The fourth gap of the optical superlattice −5 cos 6x − 10 cos 8x

An atom on the infinite line has H = −d²/dx² + V with V = −5 cos 6x − 10 cos 8x, of period π, in recoil units. Bound the gap between bands 4 and 5.

Bounds are rounded outwards (lower ones down, upper ones up). Percentages, and bounds on the gap for this V, come from the printed numbers.

V is even, so by Floquet theory gap n lies between the levels aₙ and bₙ that grow out of cos nx and sin nx. Here they are a₄ and b₄, of period π. Adding the amplitudes gives V ≥ v = −15.

a₄ is the third level among 1, cos 2x, cos 4x, …, where
V × 1 = −5 cos 6x − 10 cos 8x
V cos 2x = −2.5 cos 4x − 5 cos 6x − 2.5 cos 8x − 5 cos 10x
V cos 4x = −2.5 cos 2x − 5 cos 4x − 2.5 cos 10x − 5 cos 12x
Twice the mean of f(H − E)g, for f and g up to cos 4x, is the matrix

  [−2E, 0, 0]
  [0, 4 − E, −2.5]
  [0, −2.5, 11 − E]

At E = 11.81 its pivots in Gaussian elimination (exact in sign) are −23.6, −7.81 and −0.00974. As three are negative, min–max gives a₄ < 11.81. On the omitted waves H − E ≥ q² + v − E, where q ≥ 6 is the wave number. So the Schur complement is at least the matrix minus Σ uuᵀ/(q² + v − E), with u each wave's column of couplings. For the lower bound take E = 11.4:

omitted | u | denominator
cos 6x | (−5, −5, 0) | 36 − 15 − 11.4 = 9.6
cos 8x | (−10, −2.5, 0) | 64 − 15 − 11.4 = 37.6
cos 10x | (0, −5, −2.5) | 100 − 15 − 11.4 = 73.6
cos 12x | (0, 0, −5) | 144 − 15 − 11.4 = 117.6

The entries that change are
(1, 1): −22.8 − 25/9.6 − 100/37.6 ≈ −28.063741
(1, 2): 0 − 25/9.6 − 25/37.6 ≈ −3.269060
(2, 2): −7.4 − 25/9.6 − 6.25/37.6 − 25/73.6 ≈ −10.510064
(2, 3): −2.5 − 12.5/73.6 ≈ −2.669837
(3, 3): −0.4 − 6.25/73.6 − 25/117.6 ≈ −0.697504

The pivots become −28.1, −10.1 and 0.00620. As only two are negative, a₄ ≥ 11.4.

b₄ is the second level among sin 2x, sin 4x, sin 6x, …, where
V sin 2x = 2.5 sin 4x + 5 sin 6x − 2.5 sin 8x − 5 sin 10x
V sin 4x = 2.5 sin 2x + 5 sin 4x − 2.5 sin 10x − 5 sin 12x
V sin 6x = 5 sin 2x − 2.5 sin 12x − 5 sin 14x
Up to sin 6x the matrix is

  [4 − E, 2.5, 5]
  [2.5, 21 − E, 0]
  [5, 0, 36 − E]

At E = 21.33 its pivots are −17.3, 0.0306 and −0.864. As two are negative, b₄ < 21.33. For the lower bound take E = 20.95:

omitted | u | denominator
sin 8x | (−2.5, 0, 0) | 64 − 15 − 20.95 = 28.05
sin 10x | (−5, −2.5, 0) | 100 − 15 − 20.95 = 64.05
sin 12x | (0, −5, −2.5) | 144 − 15 − 20.95 = 108.05
sin 14x | (0, 0, −5) | 196 − 15 − 20.95 = 160.05

The entries that change are
(1, 1): −16.95 − 6.25/28.05 − 25/64.05 ≈ −17.56314
(1, 2): 2.5 − 12.5/64.05 ≈ 2.30484
(2, 2): 0.05 − 6.25/64.05 − 25/108.05 ≈ −0.27895
(2, 3): 0 − 12.5/108.05 ≈ −0.11569
(3, 3): 15.05 − 6.25/108.05 − 25/160.05 ≈ 14.83596

The pivots become −17.6, 0.0235 and 3.84. As only one is negative, b₄ ≥ 20.95.

So 9.14 ≤ b₄ − a₄ ≤ 9.93. With other numbers of waves in each sector:

waves | a₄ | b₄ | uncertainty/gap | time
3 | [11.40, 11.81] | [20.95, 21.33] | 8.3% | 2 ms
4 | [11.51, 11.72] | [20.95, 21.33] | 6.2% | 2 ms
5 | [11.51, 11.72] | [20.98, 21.21] | 4.6% | 2 ms
6 | [11.51, 11.71] | [21.01105, 21.01170] | 2.1% | 2 ms
7 | [11.53648, 11.53712] | [21.01106, 21.01156] | 0.012% | 2 ms
8 | [11.53652, 11.53668] | [21.01107, 21.01149] | 0.0061% | 2 ms
9 | [11.53652, 11.53668] | [21.01108, 21.01120] | 0.0030% | 2 ms
10 | [11.536526, 11.536606] | [21.01109392, 21.01109407] | 0.00085% | 2 ms

The gap therefore lies in [9.47448792, 9.47456807]. Against b₄ ≈ 21.0111, the upper bound from three waves, 21.3284, is 0.3173 too high and the lower one, 20.9554, is 0.0557 too low. Using the smallest denominator throughout would leave it 0.8489 too low. Aronszajn's projection of V − v on the same waves leaves it 0.0465 too low.

Perturbatively, a₄ − b₄ is about twice the amplitude for scattering from wave number −4 to 4. Keeping only forward steps:
−4 → 4: −5
Twice that is about −10.0, which is 1.06 times the true value.

Changing one amplitude:

amplitude of cos 8x | a₄ − b₄
10 | [9.48, 9.49]
0 | 0, as the period shortens
−5 | [−4.75, −4.74]
−10 | [−9.48, −9.47]
−20 | [−18.9, −18.8]
−30 | [−28.1, −28.0]